The saturation field of a Heisenberg magnet on the infinite checkerboard lattice

Site i has spin sᵢ and spin vector Sᵢ (ħ = 1), for which its name also stands. Letters name the sites of a cell, subscripts give the cell's coordinates, and H is the sum of h over all translations. When −BΣᵢ Sᵢᶻ is added, the fully polarized state is a ground state exactly when B ≥ B*. Enclose B* for
  (a) h = a₀₀·b₀₀ + a₀₀·b₁₀ + a₀₁·b₀₀ + a₀₁·b₁₀ + a₀₀·a₁₀ + b₀₀·b₀₁, with all spins 1
  (b) h = a₀₀·b₀₀ + a₀₀·b₁₀ + a₀₁·b₀₀ + a₀₁·b₁₀ + a₀₀·a₁₀ + b₀₀·b₀₁, with all spins 1/2
  (c) h = a₀₀·b₀₀ + a₀₀·b₁₀ + a₀₁·b₀₀ + a₀₁·b₁₀ + a₀₀·a₁₀ + b₀₀·b₀₁, with all spins 2
  (d) h = 2a₀₀·b₀₀ + 2a₀₀·b₁₀ + 2a₀₁·b₀₀ + 2a₀₁·b₁₀ + 3a₀₀·a₁₀ + 3b₀₀·b₀₁, with all spins 3/2

(a) Put nᵢ = sᵢ − Sᵢᶻ ≥ 0 and let J be the couplings. Counted from the polarized state, the energy is Σ Jnᵢnⱼ + Σ (B − Σⱼ Jsⱼ)nᵢ plus the transverse exchange. With |A|² = A†A, that exchange is the cross part of W/2, where
  W = |b₁₀⁺ + a₀₁⁺ + a₁₁⁺ + b₁₁⁺|² + translates.
The rest of W is Σ κᵢSᵢ⁻Sᵢ⁺, and Sᵢ⁻Sᵢ⁺ = nᵢ(2sᵢ + 1 − nᵢ) ≤ 2sᵢnᵢ. Both W and Σ Jnᵢnⱼ are nonnegative and can be dropped. So no number of flips lowers the energy once B ≥ Σⱼ Jsⱼ + κᵢsᵢ at every site:
site | Σⱼ Jsⱼ | κᵢ | field
a | 6 | 1 + 1 = 2 | 8
b | 6 | 1 + 1 = 2 | 8
So B* ≤ 8.

One magnon, made by Σ uᵢSᵢ⁻, lowers the energy if B < Σ Jsᵢsⱼ(uᵢ − uⱼ)²/Σ sᵢuᵢ². With u = (1, −1) in every cell,
  B* ≥ [4·2²]/[2·1²] = 8. The bounds meet, so B* = 8.

(b) Now
  W = |b₁₀⁺ + a₀₁⁺ + a₁₁⁺ + b₁₁⁺|² + translates.
It is enough that B reach these fields:
site | Σⱼ Jsⱼ | κᵢ | field
a | 3 | 1 + 1 = 2 | 4
b | 3 | 1 + 1 = 2 | 4
So B* ≤ 4.

With u = (1, −1) in every cell,
  B* ≥ [2²]/[1²] = 4. The bounds meet, so B* = 4.

(c) Now
  W = |b₁₀⁺ + a₀₁⁺ + a₁₁⁺ + b₁₁⁺|² + translates.
It is enough that B reach these fields:
site | Σⱼ Jsⱼ | κᵢ | field
a | 12 | 1 + 1 = 2 | 16
b | 12 | 1 + 1 = 2 | 16
So B* ≤ 16.

With u = (1, −1) in every cell,
  B* ≥ [16·2²]/[4·1²] = 16. The bounds meet, so B* = 16.

(d) Now
  W = |a₀₀⁺ + a₁₀⁺|² + |b₀₀⁺ + b₀₁⁺|² + 2|b₁₀⁺ + a₀₁⁺ + a₁₁⁺ + b₁₁⁺|² + translates.
It is enough that B reach these fields:
site | Σⱼ Jsⱼ | κᵢ | field
a | 21 | 1 + 1 + 2 + 2 = 6 | 30
b | 21 | 1 + 1 + 2 + 2 = 6 | 30
So B* ≤ 30.

With u = (0, 1), changing sign from cell to cell along y,
  B* ≥ [18·1² + (27/4)·2²]/[(3/2)·1²] = 30. The bounds meet, so B* = 30.